Self-gravitating matter in 2D: 14 fermions (10 up, 4 down)

In the 2D continuum, with ħ = G = m = 1, 14 fermions (10 up, 4 down) have H = Σ pᵢ²/2 − Σ 1/rᵢⱼ, with 91 pairs. Bound the lowest energy E at zero total momentum.

Final and intermediate bounds are rounded outwards (lower ones down, upper ones up). Gaps come from the printed bounds.

1. Pairs. Since Σ pᵢ² = Σ (pᵢ − pⱼ)²/14, H is 1/7 of a sum over pairs of −∇² − 7/r, whose lowest even and odd levels are −49 and −49/9. Ignoring the Pauli principle, E ≥ −13·49 = −637.
The swaps of internal states sum to at least the total content (column − row) of the Young diagram with rows 10, 4, which is 45 + 2 = 47. So on average at least 69 pairs are odd in space, and E ≥ −(1/7)(22·49 + 69·(49/9)) = −623/3 ≥ −207.67.

2. Each particle as a nucleus. Following Lévy-Leblond, H = Σᵢ Σⱼ (pⱼ²/26 − 1/(2rᵢⱼ)) over j ≠ i. For each i the other 13 are independent fermions with levels −13/(8n²), where n = 1/2, 3/2, 5/2, … has 1, 3, 5, … orbitals.
For ten choices of i they fill the shells as 2, 6, 5, and Σ 1/n² = 2/(1/4) + 6/(9/4) + 5/(25/4) = 172/15.
For four choices of i they fill the shells as 2, 5, 5, 1, and Σ 1/n² = 2/(1/4) + 5/(9/4) + 5/(25/4) + 1/(49/4) = 24484/2205.
So E ≥ −(13/8)·(10·(172/15) + 4·(24484/2205)) ≥ −258.51.

3. A determinant. Fill the unit oscillator's orbitals, labelled by right and left circular quanta: (0,0) (1,0) (0,1) (2,0) (1,1) (0,2) (3,0) (2,1) (1,2) (0,3) for spin up; (0,0) (1,0) (0,1) (1,1) for spin down. The pair distribution follows from the form factors ⟨a|e^(ik·r)|b⟩, quoted without e^(−x/2), where x = k²/2. Each mode contributes the Laguerre polynomial Lₙ(y) on the diagonal, and the squared modulus (m!/n!)y^(n−m)[Lₘ^(n−m)(y)]² between m < n quanta, with y = x/2.
The diagonal form factors sum to 14 − 12x + 11x²/4 − x³/6, whose square is 196 − 336x + 221x² − 212x³/3 + 185x⁴/16 − 11x⁵/12 + x⁶/36.
Exchange removes the sum of all squared moduli, 10 + 10x² − 5x³ + 25x⁴/12 − x⁵/3 + x⁶/36 (spin up) and 4 + x² + x⁴/16 (spin down).
Halving the rest, Σ⟨e^(ik·rᵢⱼ)⟩ = (91 − 168x + 105x² − 197x³/6 + 113x⁴/24 − 7x⁵/24)e^(−x). By Fourier transformation, xʲe^(−x) adds to ⟨rˢ⟩ the Gaussian's value times (−s/2)(1 − s/2)…(j − 1 − s/2).
In Σ⟨1/rᵢⱼ⟩ the powers of x count as 1, 1/2, 3/4, 15/8, … times √(π/2), which gives (91 − 84 + 315/4 − 985/16 + 3955/128 − 2205/256)·√(π/2) ≥ 58.244.
No particle can lose a quantum, so the centre of mass is in its ground state, and the relative motion has the oscillator energy 24 + 13 = 37, half of it kinetic.
The best dilation gives E ≤ −58.244²/74 ≤ −45.84. Jensen's inequality with Σ⟨rᵢⱼ²⟩ = 518 would have given only −91³/(518·74) ≤ −19.65.

Result: −207.67 ≤ E ≤ −45.84. Relative to the trial state's total binding, 45.84, the gaps are 1290% (pairs), 353% (even and odd pairs) and 464% (Lévy-Leblond). As bosons in one Gaussian, the 14 would reach −(91·√(π/2))²/26 ≤ −500.29, so the Pauli principle costs at least 292.62.

Second case. With ħ = G = m = 1, 14 fermions (9 up, 5 down) have H = Σ pᵢ²/2 − Σ 1/rᵢⱼ, with 91 pairs.

1. Pairs. Since Σ pᵢ² = Σ (pᵢ − pⱼ)²/14, H is 1/7 of a sum over pairs of −∇² − 7/r, whose lowest even and odd levels are −49 and −49/9. Ignoring the Pauli principle, E ≥ −13·49 = −637.
The swaps of internal states sum to at least the total content (column − row) of the Young diagram with rows 9, 5, which is 36 + 5 = 41. So on average at least 66 pairs are odd in space, and E ≥ −(1/7)(25·49 + 66·(49/9)) = −679/3 ≥ −226.34.

2. Each particle as a nucleus. Following Lévy-Leblond, H = Σᵢ Σⱼ (pⱼ²/26 − 1/(2rᵢⱼ)) over j ≠ i. For each i the other 13 are independent fermions with levels −13/(8n²), where n = 1/2, 3/2, 5/2, … has 1, 3, 5, … orbitals.
For 14 choices of i they fill the shells as 2, 6, 5, and Σ 1/n² = 2/(1/4) + 6/(9/4) + 5/(25/4) = 172/15.
So E ≥ −(13/8)·(14·(172/15)) = −3913/15 ≥ −260.87.

3. A determinant. Fill the unit oscillator's orbitals, labelled by right and left circular quanta: (0,0) (1,0) (0,1) (2,0) (1,1) (0,2) (3,0) (2,1) (1,2) for spin up; (0,0) (1,0) (0,1) (2,0) (1,1) for spin down.
The diagonal form factors sum to 14 − 23x/2 + 5x²/2 − 7x³/48, whose square is 196 − 322x + 809x²/4 − 739x³/12 + 461x⁴/48 − 35x⁵/48 + 49x⁶/2304.
Exchange removes the sum of all squared moduli, 9 + 31x²/4 − 7x³/2 + 287x⁴/192 − 47x⁵/192 + 49x⁶/2304 (spin up) and 5 + 5x²/2 − x³/2 + 9x⁴/64 (spin down).
Halving the rest, Σ⟨e^(ik·rᵢⱼ)⟩ = (91 − 161x + 96x² − 691x³/24 + 255x⁴/64 − 31x⁵/128)e^(−x).
In Σ⟨1/rᵢⱼ⟩ the powers of x count as 1, 1/2, 3/4, 15/8, … times √(π/2), which gives (91 − 161/2 + 72 − 3455/64 + 26775/1024 − 29295/4096)·√(π/2) ≥ 59.546.
No particle can lose a quantum, so the centre of mass is in its ground state, and the relative motion has the oscillator energy 23 + 13 = 36, half of it kinetic.
The best dilation gives E ≤ −59.546²/72 ≤ −49.24. Jensen's inequality with Σ⟨rᵢⱼ²⟩ = 504 would have given only −91³/(504·72) ≤ −20.76.

Result: −226.34 ≤ E ≤ −49.24. Relative to the trial state's total binding, 49.24, the gaps are 1194% (pairs), 360% (even and odd pairs) and 430% (Lévy-Leblond). As bosons in one Gaussian, the 14 would reach −(91·√(π/2))²/26 ≤ −500.29, so the Pauli principle costs at least 273.95.